A particle in a polyiamond of 46 triangles

·· ·· ·· ▲A ·· ·· ·· ▲B ·· ·· ··
·· ▼C ▲D ▼E ▲F ▼G ▲H ▼I ▲J ▼K ▲L
·· ·· ▼M ▲N ▼O ▲P ▼Q ▲R ▼S ▲T ▼U
▲V ·· ▲W ▼X ▲Y ▼Z ▲a ▼b ▲c ▼d ··
▼e ▲f ▼g ▲h ▼i ▲j ▼k ▲l ▼m ▲n ··
·· ▼o ▲p ▼q ▲r ▼s ▲t ·· ·· ·· ··

These equilateral triangles of side 1 are joined along their common edges. Bound the lowest eigenvalue λ₁ of the continuum −∇² with hard walls. Where is the particle?

Bounds are rounded outwards (lower ones down, upper ones up), and the tabulated levels μ are rounded down. Gaps come from the printed bounds.

The area is 23√3/2, so Faber–Krahn gives λ₁ ≥ 0.9121. Along the three lattice directions, chord lengths ℓ are at most (6, 5, 5) in P and i; (5, 5, 5) in F, N, O, j and k; (6, 5, 4) in H, Q, Y and Z. Each chord costs at least π²/ℓ², |∇ψ|² is 2/3 of the three squared derivatives' sum, and no triangle, listed or not, has a smaller Σ1/ℓ² than the first, so λ₁ ≥ (2π²/3)(1/36 + 1/25 + 1/25) ≥ 0.7091.

Crouzeix–Raviart functions are linear on each triangle and match only at edge midpoints. Their lowest level μ obeys μu = 16u − 4s, where s sums u over the other edges of an edge's two triangles. By Collatz–Wielandt, the largest s/u for any positive u on the 57 inner edges bounds μ from below:

edge | u | s | s/u ≤
AE | 16 | 22 + 36 = 58 | 3.625
BI | 24 | 48 + 40 = 88 | 3.667
CD | 11 | 22 + 19 = 41 | 3.728
DE | 22 | 16 + 11 + 19 + 36 = 82 | 3.728
DM | 19 | 11 + 22 + 38 = 71 | 3.737
EF | 36 | 16 + 22 + 37 + 59 = 134 | 3.723
FG | 37 | 36 + 59 + 42 = 137 | 3.703
FO | 59 | 36 + 37 + 64 + 83 = 220 | 3.729
GH | 42 | 37 + 48 + 71 = 156 | 3.715
HI | 48 | 24 + 42 + 71 + 40 = 177 | 3.688
HQ | 71 | 42 + 48 + 90 + 84 = 264 | 3.719
IJ | 40 | 24 + 48 + 27 + 49 = 148 | 3.700
JK | 27 | 40 + 49 + 10 = 99 | 3.667
JS | 49 | 40 + 27 + 70 + 46 = 183 | 3.735
KL | 10 | 27 + 9 = 36 | 3.600
LU | 9 | 10 + 23 = 33 | 3.667
MN | 38 | 19 + 64 + 59 = 142 | 3.737
NO | 64 | 59 + 38 + 59 + 83 = 239 | 3.735
NX | 59 | 38 + 64 + 44 + 74 = 220 | 3.729
OP | 83 | 59 + 64 + 90 + 97 = 310 | 3.735
PQ | 90 | 71 + 83 + 97 + 84 = 335 | 3.723
PZ | 97 | 83 + 90 + 93 + 95 = 361 | 3.722
QR | 84 | 71 + 90 + 70 + 82 = 313 | 3.727
RS | 70 | 49 + 84 + 82 + 46 = 261 | 3.729
Rb | 82 | 84 + 70 + 86 + 66 = 306 | 3.732
ST | 46 | 49 + 70 + 23 + 29 = 171 | 3.718
TU | 23 | 9 + 46 + 29 = 84 | 3.653
Td | 29 | 46 + 23 + 37 = 106 | 3.656
Ve | 4 | 12 | 3.000
WX | 44 | 59 + 31 + 74 = 164 | 3.728
Wg | 31 | 44 + 27 + 43 = 114 | 3.678
XY | 74 | 59 + 44 + 93 + 80 = 276 | 3.730
YZ | 93 | 97 + 74 + 80 + 95 = 346 | 3.721
Yi | 80 | 74 + 93 + 62 + 68 = 297 | 3.713
Za | 95 | 97 + 93 + 86 + 78 = 354 | 3.727
ab | 86 | 82 + 95 + 78 + 66 = 321 | 3.733
ak | 78 | 95 + 86 + 64 + 46 = 291 | 3.731
bc | 66 | 82 + 86 + 37 + 41 = 246 | 3.728
cd | 37 | 29 + 66 + 41 = 136 | 3.676
cm | 41 | 66 + 37 + 29 + 19 = 151 | 3.683
ef | 12 | 4 + 27 + 13 = 44 | 3.667
fg | 27 | 31 + 12 + 13 + 43 = 99 | 3.667
fo | 13 | 12 + 27 + 9 = 48 | 3.693
gh | 43 | 31 + 27 + 62 + 40 = 160 | 3.721
hi | 62 | 80 + 43 + 40 + 68 = 231 | 3.726
hq | 40 | 43 + 62 + 20 + 23 = 148 | 3.700
ij | 68 | 80 + 62 + 64 + 47 = 253 | 3.721
jk | 64 | 78 + 68 + 47 + 46 = 239 | 3.735
js | 47 | 68 + 64 + 24 + 19 = 175 | 3.724
kl | 46 | 78 + 64 + 29 = 171 | 3.718
lm | 29 | 41 + 46 + 19 = 106 | 3.656
mn | 19 | 41 + 29 = 70 | 3.685
op | 9 | 13 + 20 = 33 | 3.667
pq | 20 | 40 + 9 + 23 = 72 | 3.600
qr | 23 | 40 + 20 + 24 = 84 | 3.653
rs | 24 | 47 + 23 + 19 = 89 | 3.709
st | 19 | 47 + 24 = 71 | 3.737

So μ ≥ 16 − 4×71/19 = 20/19, from DM, MN and st. Liu's bound 1/λ₁ ≤ 1/μ + (0.1893h)² allows for what such functions miss on triangles of side h. With h = 1 it gives λ₁ ≥ 1.014. From above, take a continuous piecewise linear ψ with these values on the lattice with h = 1/2, where dots lie on the wall:

                 ·               ·
               ·   ·           ·   ·
     ·   ·   ·   2   ·   ·   ·   3   ·   ·   ·
       ·   1   4   6   7   8   8   7   4   2   ·
         ·   3   8  12  14  14  13  10   6   2   ·
           ·   6  13  17  19  18  14   9   4   ·
     ·       ·  10  17  20  20  17  12   6   ·
   ·   ·   ·   8  15  19  20  18  13   7   ·
 ·   0   ·   6  11  15  17  15  12   7   ·
   ·   1   4   8  11  12  11   8   5   2   ·
     ·   2   5   7   8   7   ·   ·   ·   ·   ·
       ·   2   3   4   4   2   ·
         ·   ·   ·   ·   ·   ·   ·

With Σψ² = 7841 and Σψψ′ = 21643 over neighbouring pairs, λ₁ ≤ 32(23523 − 21643)/(23523 + 21643) ≤ 1.332. On finer meshes, the same two methods give:

h | edges | μ | lower | upper | gap/upper | time
1/2 | 252 | 1.201 | 1.188 | 1.322 | 10% | 8 ms
1/4 | 1056 | 1.233 | 1.229 | 1.276 | 3.7% | 20 ms
1/8 | 4320 | 1.2449 | 1.244 | 1.261 | 1.3% | 60 ms
1/16 | 17472 | 1.24937 | 1.2491 | 1.2553 | 0.49% | 0.8 s (also bounding λ₂ to λ₅)

Given λ₂ ≥ 2.53 from the last mesh, Lehmann–Goerisch with 3649 quartic functions narrows this to 1.252190 ≤ λ₁ ≤ 1.252215.

From the largest down, the probabilities in the best trial state, and in brackets those of the Crouzeix–Raviart eigenvector at h = 1 (both uncertified), are Z 9.5% (8.9%), P 8.6% (8.0%), a 7.9% (7.4%), Q 7.1% (6.6%), Y 6.8% (6.7%), R 6.7% (6.0%), b 6.5% (6.0%), O 4.9% (4.8%), i 4.6% (4.7%), k 3.7% (4.0%), X 3.3% (3.6%), S 3.2% (3.0%) and the other 34 together 27.2% (30.3%).